Delsarte–Yudin bounds for 84 axes on ℝP¹³ with the logarithmic repulsion −ln r

N = 84 undirected axes in ℝ¹⁴ act as classical particles. Two at an angle θ have the distance r = sin θ. The energy E sums −ln r over all 3486 pairs, and E₀ is its minimum.

Bounds are rounded outwards (lower ones down, upper ones up). Gaps come from the printed bounds.

With t = cos²θ, a pair has f(t) = −½ ln(1 − t). The zonal polynomials of ℝP¹³ are P₁ = (14t − 1)/13, P₂ = (96t² − 32t + 1)/65, P₃ = (528t³ − 360t² + 54t − 1)/221, P₄ = (18304t⁴ − 19712t³ + 6160t² − 560t + 7)/4199, … By the addition theorem, each structure factor S_k = 1 + (1/42) Σ_pairs P_k(t) is a sum of squares. For h = Σ c_k P_k,
E = 3528 c₀ − 42 h(1) + Σ_pairs (f − h) + 42 Σ_(k≥1) c_k S_k,
so E₀ ≥ 3528 c₀ − 42 h(1) if h ≤ f and c₁, c₂, … ≥ 0.

Where should h touch f? The uniform moments are ⟨t^j⟩ = 1/14, 3/224, … If S₁ to S_m vanished, a particle's 83 partners would have Σ t^j = 84⟨t^j⟩ − 1 = 5, 1/8, … up to j = m. Rule m, the Gauss or Radau quadrature for these sums, puts w partners at each root t of a polynomial. As f's derivatives are nonnegative, its Hermite interpolant there is an h ≤ f. Each has c_k ≥ 0, and proves E₀ ≥ 42 Σ w f. The last column is the rule's own 1 + Σ w P_(m+1)(t), which no real configuration can make negative. All entries are calculated from the unrounded t and w.
m | polynomial | t (w) | f(t) | lower bound | S_(m+1)
1 | 83t − 5 | 0.060 (83) | 0.03107 | 108.295 | 0.26
At m = 2 the rule needs w = −117 at t = 0. Rule 1 has S₃ = 1.4, S₄ = 0.83, S₅ = 1.1, S₆ = 0.98, S₇ = 1.0, and nothing negative up to k = 12, so by duality those degrees add nothing.

The tangent at t = 0.05 is, to 5 decimals,
h = 0.02565 + 0.52632(t − 0.05)
= −0.00067 + 0.52632t
= 0.03692 + 0.48872 P₁.
Here f − h = (t − 0.05)² f⁽²⁾(ξ)/2 ≥ 0, h(1) = 0.5256 and E₀ ≥ 108.1.

The best of 951 numerical descents has, numerically, 84 inequivalent sites, with t from 0 to 0.140. Its verified energy gives 108.295 ≤ E₀ ≤ 109.257. Random positions average 139.22, so the correlation energy (the amount that the upper bound saves) is 29.96. Relative to the correlation energy, the gap is 3.2% at degree 1.

Of the remaining gap of 0.962, Σ (f − h) supplies 99.7% (all shares are uncertified, and from unrounded values). Here the trial's pairs are assigned to the relaxed optimum's nearest shell in t:
r | partners, relaxed | partners, trial | share of gap
0.969 | 83.0 | 83 | 99.7%
The S_k supply 0.3%. Forbidding P_k at degree 1 adds the last column to the relative gap. A 0 means zero within the solvers' tolerance.
k | c_k | relaxed S_k | trial S_k | share of gap | loss
1 | 0.494 | 0 | 0.00015 | 0.3% | 361%

No slack term can exceed the gap, so a ground state has every r ≥ 0.22 (by interval bounds on the last f − h; the trial's least is 0.928) and S₁ ≤ 0.962/(42c₁) ≤ 0.047.